17 free fermions in a floor plan of eleven rectangles

· A · ·
B C D E
F G H I
J K · ·

The lettered columns are 2, 1, 2 and 2 wide, and the rows, from the top, 2, 3, 2 and 1 high. Spinless fermions fill the lowest 17 levels λₙ of the continuum −∇² in their union, which has hard walls. Bound each level and the total energy. How sharp is Yang's inequality?

Bounds are rounded outwards (lower ones down, upper ones up). Gaps and percentages come from the printed bounds.

With area 40, the Li–Yau bound on the sum is 2π×17²/40 ≥ 45.39. Cutting the region into rectangles, and freeing each side that isn't entirely wall, lowers every level. A rectangle's levels are π² times the sum of (half-waves/length)² along x and y:

piece | size | hard on | levels/π²
A | 1×2 | left, right, top | too high: 1 + (1/4)² = 17/16
BCFGJK | 3×6 | left, bottom | (1/6)² + (1/12)² = 5/144; (1/6)² + (1/4)² = 13/144; (1/6)² + (5/12)² = 29/144; (1/2)² + (1/12)² = 37/144; (1/2)² + (1/4)² = 5/16; (1/6)² + (7/12)² = 53/144; (1/2)² + (5/12)² = 61/144; (1/6)² + (3/4)² = 85/144; (1/2)² + (7/12)² = 85/144; too high: (5/6)² + (1/12)² = 101/144
DEHI | 4×5 | right, bottom, top | (1/8)² + (1/5)² = 89/1600; (1/8)² + (2/5)² = 281/1600; (3/8)² + (1/5)² = 289/1600; (3/8)² + (2/5)² = 481/1600; (1/8)² + (3/5)² = 601/1600; (5/8)² + (1/5)² = 689/1600; (3/8)² + (3/5)² = 801/1600; (5/8)² + (2/5)² = 881/1600; too high: (1/8)² + (4/5)² = 1049/1600

Hard partitions raise every level:

piece | size | levels/π²
A | 1×2 | too high: 1 + (1/2)² = 5/4
BCDEFGHI | 7×5 | (1/7)² + (1/5)² = 74/1225; (2/7)² + (1/5)² = 149/1225; (1/7)² + (2/5)² = 221/1225; (3/7)² + (1/5)² = 274/1225; (2/7)² + (2/5)² = 296/1225; (3/7)² + (2/5)² = 421/1225; (4/7)² + (1/5)² = 449/1225; (1/7)² + (3/5)² = 466/1225; (2/7)² + (3/5)² = 541/1225; (4/7)² + (2/5)² = 596/1225; (3/7)² + (3/5)² = 666/1225; (5/7)² + (1/5)² = 674/1225; (1/7)² + (4/5)² = 809/1225; (5/7)² + (2/5)² = 821/1225; (4/7)² + (3/5)² = 841/1225; (2/7)² + (4/5)² = 884/1225; (6/7)² + (1/5)² = 949/1225
JK | 3×1 | too high: (1/3)² + 1 = 10/9

Crouzeix–Raviart levels μₙ on triangles of diameter at most h give 1/λₙ ≤ 1/μₙ + (0.1893h)² (Liu). This proves λ₂₀ ≥ 8.12, which lets the Lehmann–Goerisch method turn 19 piecewise polynomial Ritz functions into lower bounds. Level by level, there are four lower bounds and two upper ones:

n | ≥ cut | ≥ enclosing 7×8 box | ≥ Liu | ≥ Lehmann | ≤ Ritz | ≤ partitioned
1 | 0.342 | 0.355 | 0.563 | 0.56509 | 0.56510 | 0.597
2 | 0.548 | 0.818 | 1.140 | 1.14360 | 1.14361 | 1.201
3 | 0.891 | 0.959 | 1.589 | 1.60129 | 1.60130 | 1.781
4 | 1.733 | 1.422 | 2.100 | 2.11092 | 2.11093 | 2.208
5 | 1.782 | 1.589 | 2.227 | 2.24042 | 2.24043 | 2.385
6 | 1.987 | 1.966 | 2.960 | 2.98768 | 2.98770 | 3.392
7 | 2.535 | 2.193 | 3.380 | 3.41465 | 3.41467 | 3.618
8 | 2.967 | 2.429 | 3.550 | 3.58419 | 3.58420 | 3.755
9 | 3.084 | 2.668 | 3.939 | 3.97992 | 3.97995 | 4.359
10 | 3.632 | 3.200 | 4.528 | 4.57929 | 4.57932 | 4.802
11 | 3.707 | 3.273 | 4.710 | 4.77769 | 4.77775 | 5.366
12 | 4.180 | 3.376 | 5.283 | 5.36025 | 5.36029 | 5.431
13 | 4.250 | 3.839 | 5.408 | 5.48793 | 5.48809 | 6.518
14 | 4.940 | 4.056 | 5.983 | 6.06856 | 6.06886 | 6.615
15 | 5.434 | 4.280 | 6.439 | 6.56549 | 6.56610 | 6.776
16 | 5.825 | 4.610 | 6.493 | 6.59974 | 6.60022 | 7.123
17 | 5.825 | 4.660 | 7.049 | 7.19055 | 7.19265 | 7.646

Below, bracketing sums the cut and partitioned columns, and the finer Liu row and the last row sum theirs. The other rows are separate runs. Rows with a polynomial degree use Lehmann–Goerisch and Ritz, on meshes that are plain or graded towards the re-entrant corners. Liu's totals are compared with the last upper bound.

method | size | total ≥ | total ≤ | gap/upper | time
bracketing | 3 and 3 pieces | 53.6 | 73.6 | 27% | –
Liu, h = 0.90 | 428 edges | 56.61 | – | 17% | 50 ms
Liu, h = 0.23 | 7184 edges | 67.34 | – | 1.3% | 1.0 s
degree 2 | 125 functions | no bound, as Ritz value 19 is 8.583 | 72.30 | – | 10 ms
degree 3 | 301 functions | 66.5 | 68.7 | 3.2% | 40 ms
degree 3, graded | 643 functions | 67.1 | 68.6 | 2.2% | 70 ms
degree 5, graded | 2821 functions | 68.2572 | 68.2612 | 0.0059% | 0.2 s

In the plane, Yang's second inequality limits each level to three times the mean of those before it. For n = 2 to 17, the Ritz values make that at most 1.70, 2.57, 3.32, 4.07, 4.60, 5.33, 6.03, 6.62, 7.21, 7.87, 8.46, 9.09, 9.66, 10.3, 10.9, 11.5. It comes closest at n = 2, where Lehmann's bound is 67% of the limit.